Ground-state phase diagram of the hard-core lattice gas on the honeycomb lattice

The infinite honeycomb lattice consists of the integer points (x, y) with x − y not divisible by 3, with metric R² = x² + xy + y². Each site has an occupation n = 0 or 1, and H = Σ V nᵢnⱼ − Σ μ nᵢ, counting each pair once, with couplings labelled by symmetry class. No two particles may form a pair of class 1, 2, 3 or 4.

class | R² | example | pairs per site
1 | 1 | (1,0) to (0,1) | 3/2
2 | 3 | (2,0) to (0,1) | 3
3 | 4 | (−1,0) to (1,0) | 3/2
4 | 7 | (−2,0) to (0,1) | 3
5 | 9 | (−2,0) to (1,0) | 3
6 | 12 | (−2,0) to (0,2) | 3
8 | 16 | (−2,0) to (2,0) | 3/2

Bound the ground-state energy per site, E₀, for all real V₅, V₆, V₈ and μ.

With spatial averages θ = ⟨n⟩ and P = ⟨nᵢnⱼ⟩, the energy per site is E = −μθ + 3V₅P₅ + 3V₆P₆ + (3/2)V₈P₈. An inequality that holds in every state of a small cluster can be averaged over all the cluster's symmetry images. That makes it a linear constraint on these moments in any configuration, periodic or not. Below, a, b, c, … are the values on a cluster's sites, in order, and brackets give the classes of their pairs.

On the 4-site cluster a (−2,0), b (1,0), c (2,0), d (0,2) [bc, bd, cd excluded; ab in class 5; ad in 6; ac in 8], the integer N = b+c+d−a has ⟨N⟩ = 2θ and ⟨N²⟩ = 4θ − 2P₅ − 2P₆ − 2P₈, so N(N−1) ≥ 0 gives L₁ = θ − P₅ − P₆ − P₈ ≥ 0.
On the 10-site cluster a (0,−1), b (1,−1), c (−2,0), d (−1,0), e (1,0), f (2,0), g (−1,1), k (0,1), l (−2,2), m (0,2) [ab, ac, ad, ae, af, ag, ak, al, bc, bd, be, bf, bg, bk, bm, cd, cg, ck, cl, de, dg, dk, dl, dm, ef, eg, ek, el, em, fg, fk, fm, gk, gl, gm, kl, km, lm excluded; am, bl, ce, df in 5; cm, fl in 6; cf in 8], N = a+b+c+d+e+f+g+k+l+m has ⟨N⟩ = 10θ and ⟨N²⟩ = 10θ + 8P₅ + 4P₆ + 2P₈, so (N−1)(N−2) ≥ 0 gives L₂ = 1 − 10θ + 4P₅ + 2P₆ + P₈ ≥ 0.
On a (0,−2), b (2,−2), c (0,−1), d (1,−1), e (−2,0), f (−1,0), g (1,0), k (2,0), l (−1,1), m (0,1), o (−2,2), p (0,2) [51 pairs excluded; am, bl, cp, do, eg, fk in 5; ak, ao, be, bp, ep, ko in 6; ap, bo, ek in 8], N = a+b+c+d+e+f+g+k+l+m+o+p has ⟨N⟩ = 12θ and ⟨N²⟩ = 12θ + 12P₅ + 12P₆ + 6P₈, so (N−1)(N−2) ≥ 0 gives L₃ = 1 − 12θ + 6P₅ + 6P₆ + 3P₈ ≥ 0.
On a (0,−2), b (2,−2), c (3,−2), d (0,−1), e (1,−1), f (3,−1), g (−1,0), k (1,0), l (2,0), m (−1,1), o (0,1), p (2,1), r (3,1), s (−2,2), t (0,2), u (1,2), v (−1,3), add these lines, whose means follow the arrows:
  −(d + e + g + k + l + m + o + p + t + u) → −10θ
  bm + bp + df + dt + eu + ft + gl + gv + mp + su → 10P₅
  dp + gu → 2P₆
  −(bs + fv) → −2P₈
  du + gp − (af + br) → 0, in a further class 7, with R² = 13
  av + rs − (cs + cv) → 0, in a further class 10, with R² = 21
Over 116 allowed states the least sum is −1, so L₄ = 1 − 10θ + 10P₅ + 2P₆ − 2P₈ ≥ 0.
On a (2,−2), b (3,−2), c (0,−1), d (1,−1), e (3,−1), f (4,−1), g (−1,0), k (1,0), l (2,0), m (4,0), o (−1,1), p (0,1), r (2,1), s (3,1), t (−2,2), u (0,2), v (1,2), w (−2,3), β (−1,3), γ (1,3), ζ (2,3), η (0,4), add:
  ζ + η − (a + b + c + d + g + k + l + p + r + u + v + γ) → −10θ
  ao + ar + bp + bs + ce + cu + dv + gl + gβ + km + kw + kγ → 12P₅
  au + bg + bv + cr + gv − (lη + pζ) → 3P₆
  dγ − (eβ + mη + os + wζ) → −3P₈
  av + bu + cv + gr − (eζ + kζ + kη + oη) → 0, in class 7
  bγ + gγ − (eη + oζ) → 0, in a further class 9, with R² = 19
  aγ + cγ − (fη + tζ) → 0, in class 10
Over 326 allowed states the least sum is −1, so L₅ = 1 − 10θ + 12P₅ + 3P₆ − 3P₈ ≥ 0.
On the sites of L₅, add:
  a + c + s + β − 2(b + g + k + l + p + r + u + v) → −12θ
  3(fv + tv) + 2(ar + bp + bs + cu + gl + gβ + km + kw + lζ + pη) − (lβ + ps) → 24P₅
  2(am + bg + bv + cw + gv) − (au + cr) − 2(ds + dβ + eo) → 2P₆
  −2(dγ + mη + wζ) − 3(at + cf + eβ + os) → −18P₈
  2(bu + gr) − (as + av + cv + cβ) → 0, in class 7
  2(bζ + gη) − (aw + bβ + cm + gs) → 0, in class 10
Over 326 allowed states the least sum is −2, so L₆ = 1 − 6θ + 12P₅ + P₆ − 9P₈ ≥ 0.
On a (2,−2), b (3,−2), c (0,−1), d (1,−1), e (3,−1), f (4,−1), g (−1,0), k (1,0), l (2,0), m (4,0), o (−1,1), p (0,1), r (2,1), s (3,1), t (−2,2), u (0,2), v (1,2), w (3,2), β (−1,3), γ (1,3), ζ (2,3), η (0,4), add:
  −(b + f + β) − 3(o + γ) − 6(d + e + k + l + p + r + s + u + v) → −63θ
  6(bp + dv + eu + fv + ps) + 5(cu + uw) + 3(ar + km + kγ + or + pη + tv) + 2(bs + df) + lβ → 63P₅
  6ds + 3(eo + eγ) + 2oγ + bv + dβ + fp + sβ → 18P₆
  3(dγ + os) + eβ − 3(at + mη) − 5(bw + cf) → −9P₈
  bu + fu − (bo + fγ) → 0, in class 7
  4(cγ + ow) + 3(dη + st) + bβ + fβ − (bζ + fg) − 2(bt + fη) − 5(aw + cm) → 0, in class 10
  2(cη + tw) − 2(aζ + gm) → 0, in a further class 11, with R² = 25
Over 311 allowed states the least sum is −6, so L₇ = 2 − 21θ + 21P₅ + 6P₆ − 3P₈ ≥ 0.
On a cluster of 24 sites, optimized weights (not listed), checked on all 643 allowed states, give L₈ = 1 − 4θ + 13P₅ − 12P₈ ≥ 0.

These, with the obvious P₅ ≥ 0, P₆ ≥ 0 and P₈ ≥ 0, enclose a polytope with 12 vertices. As E is linear, its least value at a vertex bounds E₀ from below.

vertex | k with Lₖ = 0 | θ | P₅ | P₆ | P₈ | E
I | 1 | 0 | 0 | 0 | 0 | 0
II | 1, 2, 3 | 1/6 | 1/6 | 0 | 0 | (3V₅ − μ)/6
III | 1, 2, 4 | 1/8 | 0 | 1/8 | 0 | (3V₆ − μ)/8
IV | 1, 2, 3, 4, 5, 6, 7 | 1/8 | 1/24 | 0 | 1/12 | (V₅ + V₈ − μ)/8
V | 4, 5, 7 | 1/10 | 0 | 1/30 | 1/30 | (2V₆ + V₈ − 2μ)/20
VI | 3, 5, 7 | 1/11 | 0 | 0 | 1/33 | (V₈ − 2μ)/22
VII | 5, 6, 8 | 1/12 | 0 | 0 | 1/18 | (V₈ − μ)/12
VIII | 3 | 1/12 | 0 | 0 | 0 | −μ/12
IX | 1, 8 | 1/16 | 0 | 0 | 1/16 | (3V₈ − 2μ)/32
X | 2, 3, 4, 7 | 1/9 | 0 | 1/18 | 0 | (3V₆ − 2μ)/18
XI | 1, 6, 8 | 4/39 | 1/39 | 0 | 1/13 | (6V₅ + 9V₈ − 8μ)/78
XII | 1, 4, 5, 6, 8 | 1/10 | 0 | 1/20 | 1/20 | (6V₆ + 3V₈ − 4μ)/40

Periodic structures realize these:
I: the empty lattice.
II: particles only at (0,1), with periods (3,0), (0,3) (6-site √3×√3 cell).
III: particles only at (1,0), with periods (2,2), (−2,4) (8-site 2×2 cell).
IV: particles only where 7x − y ≡ 1, 5 mod 24 (16-site cell).
V: particles only where 7x − y ≡ 1, 5 mod 30 (20-site cell).
VI: particles only where 4x − y ≡ 1, 17 mod 33 (22-site cell).
VII: particles only where 4x − y ≡ 1, 17 mod 36 (24-site cell).
VIII: particles only at (4,0), (0,1), with periods (3,3), (6,−6) (24-site cell).
IX: particles only at (0,1), (0,5), with periods (4,4), (−4,8) (32-site 4×4 cell).

No structure was found for X, XI or XII, so the bounds do not meet everywhere. At μ = 1, V₅ = 1, V₆ = 0, V₈ = −1, for example, XII and VII give −7/40 ≤ E₀ ≤ −1/6, a gap of 1.7% of the range of the realized vertices' energies, −1/6 to 1/3. A realized vertex is a ground state wherever no adjacent vertex (in brackets) is lower, for example:
VII: 3V₅ + V₈ ≥ μ (IV), 5V₈ + μ ≤ 0 (VI), V₈ + 2μ ≥ 0 (IX), 12V₅ + 5V₈ ≥ 3μ (XI), 18V₆ ≥ V₈ + 2μ (XII).
VIII: μ ≥ 0 (I), 6V₅ ≥ μ (II), 6V₈ ≥ μ (VI), 6V₆ ≥ μ (X).
IX: 2μ ≥ 3V₈ (I), V₈ + 2μ ≤ 0 (VII), 96V₅ + 27V₈ ≥ 50μ (XI), 8V₆ ≥ V₈ + 2μ (XII).

The last table starts from the box in which each moment has its own range, and admits the Lₖ by cluster size. It counts the region's vertices and those that a structure realizes. The searches whose results were kept took 0.7 s, with candidate clusters and inequalities already listed.

inequalities | vertices | realized | relative volume
none | 16 | 1 | 120000
up to 4 sites | 5 | 1 | 4980
up to 10 sites | 5 | 3 | 1.15
up to 12 sites | 6 | 4 | 1.07
up to 17 sites | 8 | 5 | 1.01
up to 22 sites | 11 | 8 | 1.001
up to 24 sites | 12 | 9 | 1.000